Anticommuting sets for a multi-spin Ising model in a transverse field on an infinite decorated chain of three sites per cell

Each site has a spin ½ with Pauli matrices X, Y, Z, and a string is a product of these. H is the sum of h over all shifts of the site numbers by multiples of 3. Enclose the ground-state energy per cell, e₀, for
  (a) h = −Z₁Z₂Z₃Z₆ + 3Z₁Z₂Z₄Z₆ + 3Z₁Z₃Z₄Z₅ − 3Z₁Z₃Z₄Z₆ − Z₃Z₄Z₅Z₆ + 3Z₃Z₅Z₆Z₉ − 5X₁ − 5X₂ − 5X₃
  (b) h = Z₁Z₂Z₃Z₆ + Z₁Z₂Z₄Z₆ + Z₁Z₃Z₄Z₅ + Z₁Z₃Z₄Z₆ + Z₃Z₄Z₅Z₆ + Z₃Z₅Z₆Z₉ − 5X₁ − 5X₂ − 5X₃
  (c) h = −Z₁Z₂Z₃Z₆ − Z₁Z₂Z₄Z₆ − Z₁Z₃Z₄Z₅ − Z₁Z₃Z₄Z₆ − Z₃Z₄Z₅Z₆ − Z₃Z₅Z₆Z₉ − X₁ − X₂ − X₃

Bounds are rounded outwards (lower ones down, upper ones up). Percentages come from the rounded numbers as printed.

(a) Giving each term its own lowest eigenvalue, e₀ ≥ −29. After averaging the state over shifts, a string and its shifts have the same mean. These terms anticommute:
  Z₁Z₂Z₃Z₆ with X₁, X₂, X₃, X₆
  Z₁Z₂Z₄Z₆ with X₁, X₂, X₄, X₆
  Z₁Z₃Z₄Z₅ with X₁, X₃, X₄, X₅
  Z₁Z₃Z₄Z₆ with X₁, X₃, X₄, X₆
  Z₃Z₄Z₅Z₆ with X₃, X₄, X₅, X₆
  Z₃Z₅Z₆Z₉ with X₃, X₅, X₆, X₉
A sum Σ aP of mutually anticommuting strings squares to Σ a², so it is at least −√(Σ a²). Splitting the terms into such groups,
  −5X₁ + 3Z₁Z₃Z₄Z₅ ≥ −√(25 + 9) = −√34
  −5X₂ + 3Z₁Z₂Z₄Z₆ ≥ −√(25 + 9) = −√34
  −5X₃ − 3Z₁Z₃Z₄Z₆ ≥ −√(25 + 9) = −√34
  −Z₁Z₂Z₃Z₆ − Z₃Z₄Z₅Z₆ + 3Z₃Z₅Z₆Z₉ ≥ −5 (term by term)
and e₀ ≥ −5 − 3√34 ≥ −22.4929.

Putting a = ⟨P⟩ gives Σ⟨P⟩² ≤ 1 on any such set. These inequalities can be added with weights, even where the sets overlap. The weighted sets
  3 × {Z₁Z₃Z₄Z₅, X₁}
  1 × {Z₁Z₃Z₄Z₅, X₃}
  1 × {Z₁Z₃Z₄Z₅, X₅}
  2 × {Z₁Z₂Z₃Z₆, X₂}
  5 × {Z₁Z₂Z₄Z₆, X₂}
  5 × {Z₁Z₃Z₄Z₆, X₁}
  2 × {Z₃Z₄Z₅Z₆, X₃}
  5 × {Z₃Z₅Z₆Z₉, X₃}
add up to 2⟨Z₁Z₂Z₃Z₆⟩² + 5⟨Z₁Z₂Z₄Z₆⟩² + 5⟨Z₁Z₃Z₄Z₅⟩² + 5⟨Z₁Z₃Z₄Z₆⟩² + 2⟨Z₃Z₄Z₅Z₆⟩² + 5⟨Z₃Z₅Z₆Z₉⟩² + 8⟨X₁⟩² + 8⟨X₂⟩² + 8⟨X₃⟩² ≤ 24. By Cauchy–Schwarz, with each squared coupling divided by its coefficient in that sum,
  ⟨h⟩² ≤ 24·(1/2 + 9/5 + 9/5 + 9/5 + 1/2 + 9/5 + 25/8 + 25/8 + 25/8) = 2109/5,
so e₀ ≥ −20.5378.

For an upper bound, take these blocks side by side (unnormalized, with Z = 1 on ↑), repeated every three sites:
  |↑↑⟩ + 7|↓↑⟩ + |↓↓⟩ on sites 1 and 3, with ⟨X₁⟩ = ⟨X₃⟩ = 14/51, ⟨Z₁⟩ = −49/51, ⟨Z₃⟩ = 49/51, ⟨Z₁Z₃⟩ = −47/51
  |↑⟩ + 4|↓⟩ on site 2, with ⟨X₂⟩ = 8/17, ⟨Z₂⟩ = −15/17
A term's mean is the product of its parts' means in the blocks. This gives ⟨h⟩ = −(−47/51)·(−15/17)·(49/51) + 3·(−49/51)·(−15/17)·(−47/51) + 3·(−47/51)·(−49/51)·(−15/17) − 3·(−47/51)·(−47/51) − (49/51)·(−47/51)·(−15/17) + 3·(49/51)·(−15/17)·(49/51)·(49/51) − 5·(14/51) − 5·(8/17) − 5·(14/51) ≤ −16.2436.

Hence −20.5378 ≤ e₀ ≤ −16.2436, a gap of 26% of the trial energy's depth below the spectrum's mean (at 0). A ring of 12 sites gives −16.690 (uncertified).

(b) Term by term, e₀ ≥ −21. Grouping the terms,
  −5X₁ + Z₁Z₃Z₄Z₅ ≥ −√(25 + 1) = −√26
  −5X₂ + Z₁Z₂Z₃Z₆ ≥ −√(25 + 1) = −√26
  −5X₆ + Z₁Z₂Z₄Z₆ ≥ −√(25 + 1) = −√26
  Z₁Z₃Z₄Z₆ + Z₃Z₄Z₅Z₆ + Z₃Z₅Z₆Z₉ ≥ −3 (term by term)
and e₀ ≥ −3 − 3√26 ≥ −18.2971.

The weighted sets
  1 × {Z₁Z₃Z₄Z₅, X₁}
  1 × {Z₁Z₂Z₃Z₆, X₂}
  1 × {Z₁Z₂Z₄Z₆, X₂}
  1 × {Z₁Z₃Z₄Z₆, X₁}
  1 × {Z₃Z₄Z₅Z₆, X₃}
  1 × {Z₃Z₅Z₆Z₉, X₃}
add up to ⟨Z₁Z₂Z₃Z₆⟩² + ⟨Z₁Z₂Z₄Z₆⟩² + ⟨Z₁Z₃Z₄Z₅⟩² + ⟨Z₁Z₃Z₄Z₆⟩² + ⟨Z₃Z₄Z₅Z₆⟩² + ⟨Z₃Z₅Z₆Z₉⟩² + 2⟨X₁⟩² + 2⟨X₂⟩² + 2⟨X₃⟩² ≤ 6. By Cauchy–Schwarz,
  ⟨h⟩² ≤ 6·(1 + 1 + 1 + 1 + 1 + 1 + 25/2 + 25/2 + 25/2) = 261,
so e₀ ≥ −3√29 ≥ −16.1555.

For an upper bound, take the state with X₁ = X₂ = X₃ = 1, repeated every three sites. Only products of the fixed strings have nonzero means, so ⟨Z₁Z₂Z₃Z₆⟩ = ⟨Z₁Z₂Z₄Z₆⟩ = ⟨Z₁Z₃Z₄Z₅⟩ = ⟨Z₁Z₃Z₄Z₆⟩ = ⟨Z₃Z₄Z₅Z₆⟩ = ⟨Z₃Z₅Z₆Z₉⟩ = 0. This gives ⟨h⟩ = −5 − 5 − 5 = −15.

Hence −16.1555 ≤ e₀ ≤ −15, a gap of 7.7% of the trial energy's depth below the spectrum's mean (at 0). A ring of 12 sites gives −15.153.

(c) Term by term, e₀ ≥ −9. Grouping the terms,
  −X₁ − Z₁Z₃Z₄Z₅ ≥ −√(1 + 1) = −√2
  −X₂ − Z₁Z₂Z₃Z₆ ≥ −√(1 + 1) = −√2
  −X₃ − Z₃Z₄Z₅Z₆ ≥ −√(1 + 1) = −√2
  −Z₁Z₂Z₄Z₆ − Z₁Z₃Z₄Z₆ − Z₃Z₅Z₆Z₉ ≥ −3 (term by term)
and e₀ ≥ −3 − 3√2 ≥ −7.2427.

The weighted sets
  1 × {Z₁Z₃Z₄Z₅, X₁}
  1 × {Z₁Z₂Z₃Z₆, X₂}
  1 × {Z₁Z₂Z₄Z₆, X₂}
  1 × {Z₁Z₃Z₄Z₆, X₁}
  1 × {Z₃Z₄Z₅Z₆, X₃}
  1 × {Z₃Z₅Z₆Z₉, X₃}
add up to ⟨Z₁Z₂Z₃Z₆⟩² + ⟨Z₁Z₂Z₄Z₆⟩² + ⟨Z₁Z₃Z₄Z₅⟩² + ⟨Z₁Z₃Z₄Z₆⟩² + ⟨Z₃Z₄Z₅Z₆⟩² + ⟨Z₃Z₅Z₆Z₉⟩² + 2⟨X₁⟩² + 2⟨X₂⟩² + 2⟨X₃⟩² ≤ 6. By Cauchy–Schwarz,
  ⟨h⟩² ≤ 6·(1 + 1 + 1 + 1 + 1 + 1 + 1/2 + 1/2 + 1/2) = 45,
so e₀ ≥ −3√5 ≥ −6.7083.

For an upper bound, take the state, repeated every three sites:
  |↓↓↑⟩ + 7|↓↓↓⟩ on sites 3, 4 and 5, with ⟨X₃⟩ = ⟨X₄⟩ = 0, ⟨Z₃⟩ = ⟨Z₄⟩ = −1, ⟨X₅⟩ = 7/25, ⟨Z₃Z₄⟩ = 1, ⟨Z₃Z₅⟩ = ⟨Z₄Z₅⟩ = 24/25, ⟨Z₃Z₄Z₅⟩ = −24/25
This gives ⟨h⟩ = −(24/25)·(−1)·(−1) − (24/25)·(−1)·(−1) − (−1)·(−24/25) − (−1)·(−1) − (−24/25)·(−1) − (24/25)·(−1)·(−1) − 7/25 = −6.08.

Hence −6.7083 ≤ e₀ ≤ −6.08, a gap of 10% of the trial energy's depth below the spectrum's mean (at 0). A ring of 12 sites gives −6.211.